Weighted clusters for the spin-1/2 ring-exchange model on the deltoidal trihexagonal lattice with the diagonals of its squares, J = (1, 1, 1, 1), K = 0.5

Spins 1/2 sit on the infinite deltoidal trihexagonal lattice with the diagonals of its squares. Its 2D cell has six sites (A, B1 to B3, C1, C2), and B1(−1,1) is B1 shifted by (−1,1) cells. Each cell's 24 bonds form four symmetry classes:
class 1, J₁ = 1: A–B1, A–B1(−1,1), A–B2, A–B2(−1,0), A–B3, A–B3(0,1) (making a connected net)
class 2, J₂ = 1: B1–C1, B1–C2, B2–C1, B2–C2(0,1), B3–C1(−1,0), B3–C2 (making a connected net)
class 3, J₃ = 1: B1–B2, B1–B2(0,−1), B1–B3, B1–B3(1,0), B2–B3(1,0), B2–B3(0,1) (diagonals, making a connected net)
class 4, J₄ = 1: A–C1, A–C1(−1,0), A–C1(−1,1), A–C2, A–C2(0,1), A–C2(−1,1) (diagonals, making a connected net)
H = Σ J Sᵢ·Sⱼ + K Σ R counts each bond once, with K = 0.5 and ħ = 1. Each cell has a term R on the rings A–C1(−1,1)–A(0,1)–C2(0,1), A–C1–A(1,−1)–C2 and A–C1–A(1,0)–C2(0,1). It is the cyclic permutation of the four spins plus its inverse. Bound the ground-state energy per site, e.

Bounds are rounded outwards (lower ones down, upper ones up). Unless stated otherwise, gaps and percentages come from the printed numbers.

Let c₁, c₂, c₃, c₄ be the means of ⟨S·S⟩ over each class and r that of ⟨R⟩ over the rings. Then e = c₁ + c₂ + c₃ + c₄ + 0.25 r. One bond has S·S = −3/4, 1/4 at total spin 0, 1, with levels −0.75, 0.25. R lies between −2 and 2. Term by term, e ≥ −4 × 0.75 − (1/2) × 1 = −3.5000.

Any state bounds e from above. These repeat a unit along the given cell vectors, perhaps with commuting or disjoint gates on top, so that interval arithmetic can evaluate them on the infinite lattice.
optimized unit | repeated by | e ≤
18 unentangled spins | (1,1) (1,−2) | −0.4036
one 16-site and one 8-site cluster | (2,−2) (1,1) | −0.5524
one 16-site and one 8-site cluster joined by four 4-site and one 3-site gate | (2,−2) (1,1) | −0.6017

For Anderson's cluster bound, spread one cell's total couplings, 6 for c₁, 6 for c₂, 6 for c₃, 6 for c₄ and 1.5 for r, over the matching terms in a cluster, to make an operator W. Averaged over its symmetry copies, ⟨W⟩ = 6e in the ground state, so e ≥ λ/6 for its lowest eigenvalue λ. The weights can be tuned, and other terms added with weights that cancel over equivalent places, since neither changes that average. These are five of 37 clusters tried with tuned weights, each the best trade-off of bound and simplicity in its size range, except IV, picked as a weaker contrast:
I, C1 with its six neighbours and one further site: C1, B1, A(1,0), B2, B3(1,0), A, A(1,−1), C2
II, C1 with its six neighbours and three further sites: C1, B1, B2, B3(1,0), A, A(1,0), A(1,−1), C2, C2(1,0), C2(0,1)
III, a class-2 bond with its eight neighbours and three further sites: B1, C1, C2, A(1,0), B2, B3(1,0), A, A(1,−1), C2(1,1), B3, B2(0,−1), C2(1,0), C2(0,1)
IV, C1 with its six neighbours and six further sites: C1, B1, B2, B3(1,0), A, A(1,0), A(1,−1), C2, C2(1,0), C2(0,1), A(0,1), A(0,−1), A(2,−1)
V, B1 with its eight neighbours and six further sites: B1, C1, C2, A, A(1,−1), A(1,0), A(0,−1), B2, B3, B2(0,−1), B3(1,0), C1(−1,0), C1(0,−1), C2(1,0), C2(0,1)

The table has certified lower bounds on e, with the number of free weights in brackets. The gap is from a row's best bound to the best trial state's energy, relative to 0.6642, that state's depth below the infinite-temperature energy 0.0625.
cluster | sites | bonds by class | equal weights | tuned weights | added pair terms | added four-site terms | gap | seconds
I | 8 | 6+4+3+5 | −1.2241 | −1.1510 (7) | −1.0904 (9) | −1.0245 (47) | 64% | 0.3
II | 10 | 6+6+3+9 | −1.0427 | −0.9669 (2) | none free | −0.9586 (5) | 54% | 0.3
III | 13 | 8+8+6+10 | −1.0119 | −0.9144 (16) | −0.9100 (27) | not run | 46% | 3
IV | 13 | 6+6+3+12 | −1.0459 | −0.9653 (3) | −0.9555 (6) | −0.9282 (34) | 49% | 5
V | 15 | 10+10+6+14 | −0.9675 | −0.8617 (9) | −0.8566 (16) | not run | 38% | 13
On V, tuned weights close 29% of the gap from −0.9675 and added pair terms 1.4%.

Number the sites of V from 1 to 15. Each row's terms share its weight evenly.
for | terms | equal weight | mean in a ground state of that W | tuned weight
c₁ | 1–4, 1–5 | 1.2 | 0.001 | 2.89
c₁ | 4–8, 4–9, 5–10, 5–11 | 2.4 | −0.217 | 2.58
c₁ | 6–8, 6–11, 7–9, 7–10 | 2.4 | −0.022 | 0.53
c₂ | 1–2, 1–3 | 1.2 | −0.015 | 2.93
c₂ | 2–8, 2–11, 3–9, 3–10 | 2.4 | −0.093 | 2.92
c₂ | 8–15, 9–12, 10–13, 11–14 | 2.4 | −0.359 | 0.15
c₃ | 1–8, 1–9, 1–10, 1–11 | 4 | −0.189 | 4.96
c₃ | 8–11, 9–10 | 2 | −0.238 | 1.04
c₄ | 2–4, 2–5, 3–4, 3–5 | 12/7 | −0.150 | 3.09
c₄ | 2–6, 3–7 | 6/7 | −0.353 | 0.7
c₄ | 4–12, 4–15, 5–13, 5–14 | 12/7 | −0.004 | 2.01
c₄ | 6–14, 6–15, 7–12, 7–13 | 12/7 | −0.233 | 0.2
r | 4–2–5–3 | 0.3 | −0.886 | 0.4
r | 4–2–6–15, 5–2–6–14, 7–12–4–3, 7–13–5–3 | 1.2 | −1.389 | 1.1
Equal weights let c₄ be −0.353 on 2–6 but −0.004 on the equivalent 4–12. Tuning gives these two terms the weights 0.35 and 0.50, and both means become −0.163 in a mixture of the tuned W's lowest states. For total Sᶻ = 1/2, 3/2, 5/2, 7/2, 9/2, W's lowest levels are −5.1703, −5.1664, −5.0569, −4.8788, −4.0702, and no other sector goes below the least of them. With these rounded weights, interval Cholesky factorization proves W ≥ −5.1704, so e ≥ −0.8618. The table's −0.8617 comes from a separate certificate, with the weights tuned to seven decimals.

That optimum still tells apart operators that the lattice makes equivalent. Added terms equalize the sets (a), (b) and (c) in turn, each the best of up to four tried, using four of the seven further free weights.
set | added terms | mean just before its turn | weight
(a) | S·S on 1–12, 1–13, 1–14, 1–15 | 0.065 | 0.16
(a) | S·S on 2–9, 2–10, 3–8, 3–11 | 0.051 | 0.22
(a) | S·S on 8–14, 9–13, 10–12, 11–15 | −0.032 | −0.38
(b) | S·S on 1–6, 1–7 | 0.097 | −0.4
(b) | S·S on 4–10, 4–11, 5–8, 5–9 | 0.126 | 0.4
(c) | S·S on 2–12, 2–13, 3–14, 3–15 | −0.020 | 0.11
(c) | S·S on 12–13, 14–15 | −0.107 | −0.11
The 14 earlier weights are now 3.1, 2.6, 0.3, 2.85, 2.97, 0.18, 4.91, 1.09, 3.07, 0.53, 2.15, 0.25, 0.38, 1.12. With this rounding, W ≥ −5.1409, so e ≥ −0.8569, a gain of 0.0049. With unrounded weights, the three steps bring 61%, 24% and 15% of the gain. The table's −0.8566 comes from a separate certificate, with all 16 free weights tuned to seven decimals.

The best lower bound is the table's entry for V with added pair terms, whose certificate isn't printed. So −0.8566 ≤ e ≤ −0.6017, which is 0.1981 to 0.4530 below the unentangled state's −0.4036. Diagonalizing 18 sites with periods (1,1) (1,−2) gives an uncertified −0.7171.
uncertified mean | optimum of cluster V | best trial state | difference × coefficient in e
c₁ | −0.1050 | −0.0594 | 0.0456
c₂ | −0.1021 | −0.1186 | −0.0165
c₃ | −0.1964 | −0.1544 | 0.0420
c₄ | −0.1669 | −0.1286 | 0.0383
r | −1.1442 | −0.5629 | 0.1453
The last column adds up to 0.2547, which differs from cluster V's gap of 0.2549 owing to rounding.

Retuning cluster III, without added terms, at other values of K gives these bounds, beside some of its uncertified means:
K | e ≥ | r
−0.1 | −0.7148 | 0.71
0.1 | −0.6849 | −0.49
0.3 | −0.7826 | −1.22
0.7 | −1.0579 | −1.47
0.9 | −1.2078 | −1.52
1.3 | −1.5185 | −1.58
Used as a trial state at another K, the original ground state has energy e + (0.5 r)(K − 0.5), which can't be below that row's bound. Since e ≤ −0.6017, K = −0.1 gives r ≤ (−0.7148 + 0.6017)/(−0.3) ≤ 0.377.